Weighted clusters for the spin-1/2 J–Q model on the simple cubic lattice, Q = 1

Spins 1/2 sit on the infinite simple cubic lattice. Its 3D cell has one site (A), and A(1,0,0) is A shifted by (1,0,0) cells. Each cell's three bonds are equivalent, with J = 1: A–A(1,0,0), A–A(0,1,0), A–A(0,0,1).
H = Σ J Sᵢ·Sⱼ − Q Σ R counts each bond once, with Q = 1 and ħ = 1. Each cell has a term R on the rings A–A(0,0,1)–A(0,1,1)–A(0,1,0), A–A(0,0,1)–A(1,0,1)–A(1,0,0) and A–A(0,1,0)–A(1,1,0)–A(1,0,0). On a ring 1–2–3–4, R = Π₁₂Π₃₄ + Π₁₄Π₂₃, with the singlet projector Πᵢⱼ = 1/4 − Sᵢ·Sⱼ. Bound the ground-state energy per site, e.

Bounds are rounded outwards (lower ones down, upper ones up), and a tiny safety margin can shift even round values. Unless stated otherwise, gaps and percentages come from the printed numbers.

Let c be the mean of ⟨S·S⟩ over the bonds and r that of ⟨R⟩ over the rings. Then e = 3c − 3r. One bond has S·S = −3/4, 1/4 at total spin 0, 1, with levels −0.75, 0.25. R lies between 0 and 3/2. Term by term, e ≥ −3 × 0.75 − 3 × 1.5 = −6.7500.

Any state bounds e from above. These repeat a unit along the given cell vectors, perhaps with commuting or disjoint gates on top, so that interval arithmetic can evaluate them on the infinite lattice.
optimized unit | repeated by | e ≤
two unentangled spins | (1,1,0) (1,0,1) (0,1,1) | −2.25 + 10⁻⁶
one 16-site cluster | (2,2,0) (2,−1,1) (1,−1,−2) | −2.5692
one 16-site cluster joined by four 4-site gates | (2,−2,0) (1,1,2) (1,1,−2) | −2.7034

For Anderson's cluster bound, spread one cell's total couplings, 3 for c and −3 for r, over the matching terms in a cluster, to make an operator W. Averaged over its symmetry copies, ⟨W⟩ = e in the ground state, so e ≥ λ for its lowest eigenvalue λ. The weights can be tuned, and other terms added with weights that cancel over equivalent places, since neither changes that average. These are six of 29 clusters tried with tuned weights, each the best trade-off of bound and simplicity in its size range, except III, picked as a weaker contrast:
I, a square with two of its 16 neighbours: A, A(1,0,0), A(1,1,0), A(0,1,0), A(0,1,1), A(0,1,−1)
II, a hexagon with two of its 20 neighbours: A, A(1,0,0), A(1,1,0), A(1,1,1), A(0,1,1), A(0,0,1), A(0,1,0), A(0,1,2)
III, a hexagon with two of its 20 neighbours: A, A(1,0,0), A(1,1,0), A(1,1,1), A(0,1,1), A(0,0,1), A(0,1,0), A(1,0,1)
IV, A with its six neighbours and four further sites: A, A(−1,0,0), A(1,0,0), A(0,1,0), A(0,−1,0), A(0,0,1), A(0,0,−1), A(0,1,1), A(0,1,−1), A(0,−1,1), A(0,−1,−1)
V, A with its six neighbours and six further sites: A, A(−1,0,0), A(1,0,0), A(−2,0,0), A(2,0,0), A(0,1,0), A(0,−1,0), A(0,0,1), A(0,0,−1), A(0,1,1), A(0,1,−1), A(0,−1,1), A(0,−1,−1)
VI, A with its six neighbours and nine further sites: A, A(−1,0,0), A(1,0,0), A(−2,0,0), A(0,1,0), A(0,−1,0), A(0,0,1), A(0,0,−1), A(−1,1,0), A(−1,−1,0), A(−1,0,1), A(−1,0,−1), A(0,1,1), A(0,1,−1), A(0,−1,1), A(0,−1,−1)

The table has certified lower bounds on e, with the number of free weights in brackets. The gap is from a row's best bound to the best trial state's energy, relative to 2.3284, that state's depth below the infinite-temperature energy −0.375.
cluster | sites | bonds | equal weights | tuned weights | added pair terms | added four-site terms | gap | seconds
I | 6 | 6 | −5.5254 | −4.0077 (2) | −3.9705 (4) | −3.9647 (5) | 54% | 0.1
II | 8 | 10 | −4.3726 | −3.8934 (6) | −3.8038 (13) | −3.7221 (61) | 44% | 0.4
III | 8 | 12 | −4.4634 | none free | none free | none free | 76% | 0.2
IV | 11 | 14 | −4.0501 | −3.2550 (2) | −3.2122 (6) | −3.1700 (27) | 20% | 2
V | 13 | 16 | −4.1785 | −3.2545 (3) | −3.1902 (9) | −3.1412 (37) | 19% | 13
VI | 16 | 23 | −3.4607 | −3.1719 (7) | −3.0573 (24) | not run | 15% | 33
On VI, tuned weights close 38% of the gap from −3.4607 and added pair terms 15%. The 6 sites of I beat the 8 of III by 0.4987.

Number the sites of VI from 1 to 16. Each row's terms share its weight evenly.
for | terms | equal weight | mean in a ground state of that W | tuned weight
c | 1–2 | 3/23 | −0.380 | 0.68
c | 1–3 | 3/23 | −0.147 | 1.59
c | 1–5, 1–6, 1–7, 1–8 | 12/23 | −0.283 | 3.09
c | 2–4 | 3/23 | −0.167 | 0.24
c | 2–9, 2–10, 2–11, 2–12 | 12/23 | −0.298 | −0.16
c | 5–9, 6–10, 7–11, 8–12 | 12/23 | −0.402 | −0.91
c | 5–13, 5–14, 6–15, 6–16, 7–13, 7–15, 8–14, 8–16 | 24/23 | −0.348 | −1.53
r | 2–9–5–1, 2–11–7–1, 10–2–1–6, 12–2–1–8 | −1.5 | 0.875 | −1.55
r | 1–7–13–5, 6–15–7–1, 8–1–5–14, 16–6–1–8 | −1.5 | 0.788 | −1.45
Equal weights let c be −0.402 on 5–9 but −0.147 on the equivalent 1–3. Tuning gives these two terms the weights −0.23 and 1.6, and both means become −0.320 in a mixture of the tuned W's lowest states. For total Sᶻ = 0, 1, 2, 3, 4, W's lowest levels are −3.1719, −3.1719, −3.1719, −3.1154, −3.0415, and no other sector goes below the least of them. With these rounded weights, interval Cholesky factorization proves W ≥ −3.1719, so e ≥ −3.1719.

That optimum still tells apart operators that the lattice makes equivalent. Added terms equalize the sets (a), (b) and (c) in turn, each the best of up to four tried, using 13 of the 17 further free weights.
set | added terms | mean just before its turn | weight
(a) | S·S on 1–9, 1–10, 1–11, 1–12 | 0.207 | −1.76
(a) | S·S on 1–13, 1–14, 1–15, 1–16 | 0.191 | −1.97
(a) | S·S on 2–5, 2–6, 2–7, 2–8 | 0.223 | 0.87
(a) | S·S on 3–5, 3–6, 3–7, 3–8 | 0.240 | 0.84
(a) | S·S on 4–9, 4–10, 4–11, 4–12 | 0.247 | 0.5
(a) | S·S on 5–7, 5–8, 6–7, 6–8 | 0.235 | 0.83
(a) | S·S on 9–11, 9–12, 10–11, 10–12 | 0.243 | 0.29
(a) | S·S on 9–13, 9–14, 10–15, 10–16, 11–13, 11–15, 12–14, 12–16 | 0.237 | 0.4
(b) | S·S on 1–4 | 0.190 | −0.58
(b) | S·S on 2–3 | 0.230 | 0.36
(b) | S·S on 5–6, 7–8 | 0.227 | −0.07
(b) | S·S on 9–10, 11–12 | 0.239 | 0.11
(b) | S·S on 13–14, 13–15, 14–16, 15–16 | 0.241 | 0.18
(c) | S·S on 2–13, 2–14, 2–15, 2–16 | −0.188 | 0.23
(c) | S·S on 3–13, 3–14, 3–15, 3–16 | −0.244 | −0.25
(c) | S·S on 5–11, 5–12, 6–11, 6–12, 7–9, 7–10, 8–9, 8–10 | −0.213 | 0.02
The nine earlier weights are now 0.83, 1.67, 3.28, 0.29, −0.03, −0.94, −2.1, −1.42, −1.58. With this rounding, W ≥ −3.0622, so e ≥ −3.0622, a gain of 0.1097. With unrounded weights, the three steps bring 82%, 13% and 5% of the gain. The table's −3.0573 comes from a separate certificate, with all 24 free weights tuned to seven decimals.

The best lower bound is the table's entry for VI with added pair terms, whose certificate isn't printed. So −3.0573 ≤ e ≤ −2.7034, which is 0.4534 to 0.8073 below the unentangled state's −2.25. Diagonalizing 16 sites with periods (2,2,0) (2,−1,1) (1,−1,−2) gives an uncertified −3.0590, which the lower bound rules out for the infinite lattice.
uncertified mean | optimum of cluster VI | best trial state | difference × coefficient in e
c | −0.3096 | −0.2888 | 0.0624
r | 0.7095 | 0.6124 | 0.2913
The last column adds up to 0.3537, which differs from cluster VI's gap of 0.3539 owing to rounding.

Retuning cluster V, without added terms, at other values of Q gives these bounds, beside its uncertified means:
Q | e ≥ | c | r
0.25 | −1.5443 | −0.33 | 0.74
0.5 | −2.1078 | −0.32 | 0.76
0.75 | −2.6791 | −0.32 | 0.77
1.25 | −3.8322 | −0.31 | 0.77
1.5 | −4.4115 | −0.31 | 0.77
2 | −5.5730 | −0.31 | 0.78
Used as a trial state at another Q, the original ground state has energy e + (−3r)(Q − 1), which can't be below that row's bound. Since e ≤ −2.7034, Q = 2 gives r ≤ (−5.5730 + 2.7034)/(−3) ≤ 0.957 and Q = 0.25 gives r ≥ (−1.5443 + 2.7034)/2.25 ≥ 0.515.